19 free fermions in a polyomino of 13 squares

· · A · · ·
B C D E · ·
F G H I J K
· L M · · ·

A to M are unit squares. Spinless fermions fill the lowest 19 levels λₙ of the continuum −∇² in their union, which has hard walls. Bound each level and the total energy. Which level is sin πx sin πy?

Bounds are rounded outwards (lower ones down, upper ones up). Gaps and percentages come from the printed bounds.

With area 13, the Li–Yau bound on the sum is 2π×19²/13 ≥ 174.4. Cutting the region into rectangles, and freeing each side that isn't entirely wall, lowers every level. A rectangle's levels are π² times the sum of (half-waves/length)² along x and y:

piece | size | hard on | levels/π²
A | 1×1 | left, right, top | 1 + (1/2)² = 5/4; too high: 1 + (3/2)² = 13/4
BF | 1×2 | left, bottom, top | (1/2)² + (1/2)² = 1/2; (1/2)² + 1 = 5/4; too high: (1/2)² + (3/2)² = 5/2
CDGHLM | 2×3 | bottom | 0 + (1/6)² = 1/36; 0 + (1/2)² = 1/4; (1/2)² + (1/6)² = 5/18; (1/2)² + (1/2)² = 1/2; 0 + (5/6)² = 25/36; (1/2)² + (5/6)² = 17/18; 1 + (1/6)² = 37/36; 1 + (1/2)² = 5/4; 0 + (7/6)² = 49/36; (1/2)² + (7/6)² = 29/18; 1 + (5/6)² = 61/36; too high: 0 + (3/2)² = 9/4
EI | 1×2 | bottom, top | 0 + (1/2)² = 1/4; 0 + 1 = 1; 1 + (1/2)² = 5/4; too high: 1 + 1 = 2
JK | 2×1 | right, bottom, top | (1/4)² + 1 = 17/16; (3/4)² + 1 = 25/16; too high: (5/4)² + 1 = 41/16

Hard partitions raise every level:

piece | size | levels/π²
A | 1×1 | 1 + 1 = 2; too high: 1 + 2² = 5
BCDEFGHI | 4×2 | (1/4)² + (1/2)² = 5/16; (1/2)² + (1/2)² = 1/2; (3/4)² + (1/2)² = 13/16; (1/4)² + 1 = 17/16; (1/2)² + 1 = 5/4; 1 + (1/2)² = 5/4; (3/4)² + 1 = 25/16; (5/4)² + (1/2)² = 29/16; 1 + 1 = 2; (1/4)² + (3/2)² = 37/16; (1/2)² + (3/2)² = 5/2; (3/2)² + (1/2)² = 5/2; (5/4)² + 1 = 41/16; (3/4)² + (3/2)² = 45/16; too high: 1 + (3/2)² = 13/4
JK, LM | 2×1 | (1/2)² + 1 = 5/4; 1 + 1 = 2; too high: (3/2)² + 1 = 13/4

Crouzeix–Raviart levels μₙ on triangles of diameter at most h give 1/λₙ ≤ 1/μₙ + (0.1893h)² (Liu). This proves λ₂₁ ≥ 27.4, which lets the Lehmann–Goerisch method turn 20 piecewise polynomial Ritz functions into lower bounds. Level by level, there are four lower bounds and two upper ones:

n | ≥ cut | ≥ enclosing 6×4 box | ≥ Liu | ≥ Lehmann | ≤ Ritz | ≤ partitioned
1 | 0.27 | 0.89 | 2.15 | 2.1809 | 2.1810 | 3.09
2 | 2.46 | 1.71 | 4.44 | 4.4845 | 4.4846 | 4.94
3 | 2.46 | 2.74 | 5.51 | 5.5653 | 5.5654 | 8.02
4 | 2.74 | 3.08 | 7.39 | 7.4852 | 7.4853 | 10.49
5 | 4.93 | 3.56 | 9.50 | 9.6483 | 9.6485 | 12.34
6 | 4.93 | 4.93 | 10.15 | 10.2901 | 10.2902 | 12.34
7 | 6.85 | 5.00 | 10.73 | 10.8647 | 10.8649 | 12.34
8 | 9.32 | 5.82 | 11.89 | 12.0248 | 12.0249 | 12.34
9 | 9.86 | 6.64 | 13.49 | 13.7034 | 13.7036 | 15.43
10 | 10.14 | 6.85 | 14.55 | 14.7815 | 14.7817 | 17.89
11 | 10.48 | 7.47 | 14.94 | 15.1631 | 15.1633 | 19.74
12 | 12.33 | 8.01 | 15.58 | 15.8505 | 15.8507 | 19.74
13 | 12.33 | 9.32 | 17.83 | 18.1302 | 18.1305 | 19.74
14 | 12.33 | 9.93 | 18.93 | 19.2737 | 19.2743 | 19.74
15 | 12.33 | 10.14 | 19.35 | 19.7391 | 19.7393 | 22.83
16 | 13.43 | 10.48 | 21.82 | 22.3246 | 22.3258 | 24.68
17 | 15.42 | 10.96 | 22.40 | 22.9312 | 22.9327 | 24.68
18 | 15.90 | 12.33 | 22.89 | 23.4213 | 23.4244 | 25.30
19 | 16.72 | 12.33 | 24.40 | 24.9926 | 24.9989 | 27.76

Below, bracketing sums the cut and partitioned columns, and the finer Liu row and the last row sum theirs. The other rows are separate runs. Rows with a polynomial degree use Lehmann–Goerisch and Ritz, on meshes that are plain or graded towards the re-entrant corners. Liu's totals are compared with the last upper bound.

method | size | total ≥ | total ≤ | gap/upper | time
bracketing | 5 and 4 pieces | 175 | 314 | 44% | –
Liu, h = 0.50 | 292 edges | 214.9 | – | 21% | 60 ms
Liu, h = 0.13 | 4912 edges | 267.9 | – | 1.8% | 0.6 s
degree 2 | 85 functions | no bound, as Ritz value 20 is 31.08 | 304.4 | – | 5 ms
degree 3 | 205 functions | 254 | 275 | 7.6% | 20 ms
degree 3, graded | 715 functions | 264.9 | 273.8 | 3.3% | 50 ms
degree 5, graded | 3501 functions | 272.855 | 272.870 | 0.0055% | 0.3 s

The function sin πx sin πy vanishes on every grid line, so 2π² = 19.739… is an exact level. Only the enclosure of λ₁₅ contains it, so it is that level, and simple. It has 13 nodal domains, where Courant's theorem allows 15.